Ground state of 6 logarithmic charges on the half-line x > −3 beside 2 fixed charges

6 classical unit charges move on the half-line x > −3, with the pair energy −ln|x − x′|. Each also has the energy U(x) = x − 3 ln|x + 3| − ln|x|, from a uniform field, a charge 3 fixed at −3 and a charge 1 fixed at 0. Find the lowest energy E₀, and how many charges lie on each side of 0.

Bounds, including the cost of any other n, are rounded outwards (lower ones down, upper ones up). Gaps come from the printed bounds.

With the order fixed, and the number n of charges left of 0, every term is convex, so the energy lies above its tangent plane and a stationary point is that sector's minimum. Following Stieltjes, let y = Π(x − x_i). The force on x_i from the other mobile charges is y″/(2y′), and must equal U′ = 1 − 3/(x + 3) − 1/x. So (x² + 3x)y″ + (−2x² + 2x + 6)y′ vanishes at all 6 zeros of y, and is a multiple of y. The leading power fixes the factor as −12x + λ, with λ still free.

Moving −12xy to the left leaves a tridiagonal eigenvalue problem for λ:
1 ↦ 12x
x ↦ 10x² + 2x + 6
x² ↦ 8x³ + 6x² + 18x
x³ ↦ 6x⁴ + 12x³ + 36x²
x⁴ ↦ 4x⁵ + 20x⁴ + 60x³
x⁵ ↦ 2x⁶ + 30x⁵ + 90x⁴
x⁶ ↦ 42x⁶ + 126x⁵
The leading minors of λ minus this matrix, by the three-term recursion, are
λ
λ² − 2λ − 72
λ³ − 8λ² − 240λ + 432
λ⁴ − 20λ³ − 432λ² + 3888λ + 15552
λ⁵ − 40λ⁴ − 392λ³ + 15408λ² + 24192λ − 466560
λ⁶ − 70λ⁵ + 448λ⁴ + 34368λ³ − 282528λ² − 2592000λ + 8398080
λ⁷ − 112λ⁶ + 3136λ⁵ + 25632λ⁴ − 1627200λ³ + 5391360λ² + 111165696λ − 235146240

The last has 7 real roots. Each gives a y with a different n, as isolating its zeros in interval arithmetic shows, so every sector is covered. Σx and E use the unrounded zeros.
λ | Σx | zeros | n | E, at least
−19.114 | 30.557 | 0.536, 1.638, 3.21, 5.286, 8.022, 11.864 | 0 | −33.9117
−7.902 | 24.951 | −1.796, 0.962, 2.54, 4.631, 7.381, 11.233 | 1 | −37.1804
2.033 | 19.984 | −2.053, −1.112, 1.807, 3.966, 6.75, 10.625 | 2 | −37.868190
12.694 | 14.653 | −2.215, −1.473, −0.634, 3.089, 5.98, 9.906 | 3 | −36.2049
25.536 | 8.232 | −2.344, −1.734, −1.042, −0.383, 4.826, 8.909 | 4 | −31.9104
40.69 | 0.655 | −2.447, −1.936, −1.351, −0.754, −0.255, 7.398 | 5 | −24.5305
58.062 | −8.031 | −2.53, −2.095, −1.594, −1.063, −0.566, −0.183 | 6 | −13.5536
Each sector attains its E, so −37.868190 ≤ E₀ ≤ −37.868189, with n = 2. Any other n costs at least 0.68 more. For n = 2, y ≈ x⁶ − 19.98x⁵ + 108.2x⁴ − 24.31x³ − 781.4x² + 397.5x + 1173.

Cluster bounds, for comparison. Averaging over all subsets of m charges, E is 30/(m(m − 1)) times the mean energy of a subset in the weaker field tU, with t = (m − 1)/5. The same equation gives a subset's minimum. The last column is the gap per pair, relative to the unit coupling.
m | t | best positions | minimum | factor | lower bound | gap
2 | 1/5 | −1.625, 7.196 | −3.13901 | 15 | −47.086 | 61%
3 | 2/5 | −1.727, 2.86, 9.011 | −8.56871 | 5 | −42.844 | 33%
4 | 3/5 | −1.768, 1.701, 4.989, 10.045 | −16.11026 | 5/2 | −40.276 | 16%
5 | 4/5 | −2.061, −0.994, 2.513, 5.602, 9.995 | −25.69326 | 3/2 | −38.540 | 4.5%